Laser alignment of chloroalumane at 200 GW/cm²

Treat chloroalumane (SMILES [AlH2][Cl]) as a rigid rotor with polarizabilities 7.49, 6.29 and 5.35 Å³ along its principal axes of inertia a, b and c (B3LYP/def2-TZVPPD), in a linearly polarized, nonresonant laser. With no angular momentum about the polarization, a state is a function of the polarization's direction n = (x, y, z) in that frame. In GHz, with L = −i n×∇ on the unit sphere, rounded rotational constants, a coupling of 0.3163 per Å³·GW/cm² and an isotropic shift dropped,

H = 130 L_x² + 6.76 L_y² + 6.42 L_z² − 135x² − 59y².

Ignoring nuclear spin, bound the ground level E, the distance δ to the lowest level that is odd under n → −n, and the alignment ⟨x²⟩. All claims are about this model, not about experiment.

Bounds, including derived ones, are rounded outwards (lower ones down, upper ones up). Percentages come from the printed numbers.

Write X = x², Y = y² and Z = z², so that X + Y + Z = 1. Since ‖(iL_x − w·yz)ψ‖² ≥ 0, L_x² ≥ w(Z − Y) − w²YZ for any real w, and cyclically for the other axes. The choices w = (−0.183, 3.5, −3.317) give

130 L_x² ≥ −23.79(Z − Y) − 4.35357YZ,
6.76 L_y² ≥ 23.66(X − Z) − 82.81ZX,
6.42 L_z² ≥ −21.29514(Y − X) − 70.63597938XY,

so H ≥ U ≈ −90.045X − 56.505Y − 47.45Z − 4.354YZ − 82.81ZX − 70.636XY. A quadratic on a triangle is lowest at a corner, or at a stationary point of an edge or of the inside. The corners give −90.045, −56.505 and −47.450, and the stationary points −94.927 at (0.757, 0, 0.243), −94.915 at (0.737, 0.263, 0) and −94.984 at (0.745, 0.127, 0.129). Hence E ≥ −94.99, where the potential alone gives −135.

The table shows what each square is worth, with the other w's optimized again. If the w's add to zero, U is the local energy of the exponential of a quadratic form, as in Barta's method. Slack is the distance to the best upper bound below, −89.92823381, relative to the zero-point energy 45.1.

choice | bound | slack
all three free | −94.99 | 11%
sum zero: (−0.183, 3.5, −3.317) | −94.99 | 11%
without 130 L_x² | −95.73 | 13%
without 6.76 L_y² | −105.6 | 35%
without 6.42 L_z² | −105.0 | 33%

Here the third free parameter gains almost nothing over Barta's form.

From above, |x|³ has ⟨x²⟩ = 7/9 and energy 13.18·9/5 − 135·7/9 − 59/9, so E ≤ −87.83, too high by 4.7% of the zero-point energy. To converge, keep the spherical harmonics of one parity up to degree J (Ritz's upper bound), and among the rest replace the potential by −135. That lowers H and leaves only degree J + 2 coupled, while higher degrees lie above 6.42(J + 4)(J + 5) − 135.

J (even, odd) | E | odd level | δ | time
0, 1 | [−116, −64] | [−98, −79] | [−34, 37] | 10 ms
2, 3 | [−91.2, −87.9] | [−89.22, −88.72] | [−1.4, 2.5] | 10 ms
4, 5 | [−89.937, −89.890] | [−89.0895, −89.0853] | [0.800, 0.852] | 10 ms
6, 7 | [−89.92826, −89.92802] | [−89.088906, −89.088892] | [0.83911, 0.83937] | 20 ms
8, 9 | [−89.92823429, −89.92823381] | [−89.088904387, −89.088904356] | [0.839329, 0.839330] | 20 ms

This passes the three squares at J = 2. Without the laser δ would be 13.18, so it is now 0.064 of that. E is concave in the coefficient 135 of −x², with slope −⟨x²⟩. It is at least −89.1948 at 134 and −90.6633 at 136, and at most −89.9282 midway. So (−89.1948 + 89.9282)/1 ≤ ⟨x²⟩ ≤ (−89.9282 + 90.6633)/1, and the a axis of chloroalumane has 0.7334 ≤ ⟨x²⟩ ≤ 0.7351. The last Ritz state has means (0.734, 0.136, 0.13) for (X, Y, Z), uncertified.

Gaps and ratios use the printed bounds unless stated. Intermediate decimals and uncertified values are each rounded from full precision.